Casimir inequalities for a spin-½ Heisenberg strip with four sites, two triangles and one pendant spin per cell

Each cell n ∈ ℤ has spins aₙ, bₙ, cₙ and dₙ of length ½ (ħ = 1), and

H = Σₙ [aₙ·bₙ + bₙ·aₙ₊₁ + aₙ·cₙ + cₙ·aₙ₊₁ + bₙ·cₙ + cₙ·dₙ].

Bound the ground-state energy per cell, e, in exact rationals by adding angular momenta.

Bounds and percentage ranges are rounded outwards (lower ends down, upper ends up). The gap and percentages come from the printed bounds.

Averaged over n, let x = ⟨aₙ·bₙ + bₙ·aₙ₊₁⟩/2, y = ⟨aₙ·cₙ + cₙ·aₙ₊₁⟩/2, z = ⟨bₙ·cₙ⟩ and u = ⟨cₙ·dₙ⟩, so that e = 2x + 2y + z + u. A block here is two groups of spins, with one coupling inside each and one between them. The pairs in a group of total length A add up to [A(A + 1) − Σs(s + 1)]/2, and groups of lengths A ≥ B have a scalar product in [−B(A + 1), AB]. A block's lowest level, averaged over its images under the lattice's symmetries, is a linear inequality on the means, and a linear program combines these.

Single bonds give x ≥ −3/4, y ≥ −3/4, z ≥ −3/4 and u ≥ −3/4, so e ≥ −3/2 − 3/2 − 3/4 − 3/4 = −9/2 = −4.5.

Blocks of three spins:
- b₁·(a₁ + a₂) ≥ −½×(1 + 1), so x ≥ −1/2 (the last optimum had −3/4).
- (a₁ + b₁ + c₁)² ≥ 3/4 (spin ½ or more) puts its three pairs' sum at or above (3/4 − 3×3/4)/2, so x + y + z ≥ −3/4 (was −9/4).
- c₁·(d₁ + a₂) ≥ −½×(1 + 1), so y + u ≥ −1 (was −3/2).
Then e = x + (x + y + z) + (y + u) ≥ −1/2 − 3/4 − 1 = −9/4 = −2.25. An optimal point is x = −1/2, y = −1/4, z = 0, u = −3/4. Such blocks of four, five or six gain nothing in x, y, z and u alone.

Bring in the uncoupled p = ⟨bₙ·dₙ⟩, which must cancel in the end:
- a₂·(b₁ + c₁ + b₂ + c₂) ≥ −½×(2 + 1), so x + y ≥ −3/4.
- With b₁ + c₁ of length 0 or 1, 2 (b₁ + c₁)·(a₁ + d₁ + a₂) + 5 b₁·c₁ is at least 0 − 15/4 = −15/4 or −5 + 5/4 = −15/4, so 4x + 4y + 5z + 2u + 2p ≥ −15/4.
- With c₁ + d₁ of length 0 or 1, −2 b₁·(c₁ + d₁) + c₁·d₁ is at least 0 − 3/4 = −3/4 or −1 + 1/4 = −3/4, so −2z + u − 2p ≥ −3/4.
Then e = (2/3)(x + y) + (1/3)(4x + 4y + 5z + 2u + 2p) + (1/3)(−2z + u − 2p) ≥ −1/2 − 5/4 − 1/4 = −2. An optimal point is x = −1/2, y = −1/4, z = 1/4, u = −3/4, p = −1/4.

All two-group blocks of up to six among seven consecutive spins (ordered a₁, b₁, c₁, d₁, a₂, …), with 17 unknowns, stay at −2. The uncoupled p was picked with hindsight, by trying subsets of the means in this program's certificate.

From above, take products of blocks in which two groups at full length are coupled to their least total spin. The projection theorem gives the moments, and a bond between blocks has their product. Periods of 1 and 2 cells were searched.
- Single spins, repeated every cell: point a₁, d₁ up and b₁, c₁ down. Then x = −1/4, y = −1/4, z = 1/4 and u = −1/4, so e ≤ −1.
- Pairs, repeated every cell: couple a₁ with b₁ to a singlet, so that ⟨a₁·b₁⟩ = −3/4; likewise c₁ with d₁. Then x = (−3/4 + 0)/2 = −3/8, y = 0, z = 0 and u = −3/4, so e ≤ −3/2 = −1.5.
- Up to five spins: nothing lower was found.

Numerically, locally translation-invariant density matrices on 11 spins certify e ≥ −1.808 (1 s for the best cluster tried), and a matrix-product state of bond dimension 32 certifies e ≤ −1.774 (1 s). The gap between the rational bounds −2 and −3/2 is 0.500, about 28% of |e| ≈ 1.774. By the numerical bounds, the rational lower bound's own error is 38 to 46% of that gap.

The matrix-product state has x = −0.409, y = −0.179, z = 0.064, u = −0.663 and p = −0.042 (uncertified). Its excess over −2 is the sum of each inequality's slack times its multiplier:

inequality | slack | multiplier | product
x + y ≥ −3/4 | 0.162 | 2/3 | 0.108
4x + 4y + 5z + 2u + 2p ≥ −15/4 | 0.308 | 1/3 | 0.103
−2z + u − 2p ≥ −3/4 | 0.043 | 1/3 | 0.014

These products, from the rounded means, add up to 0.225.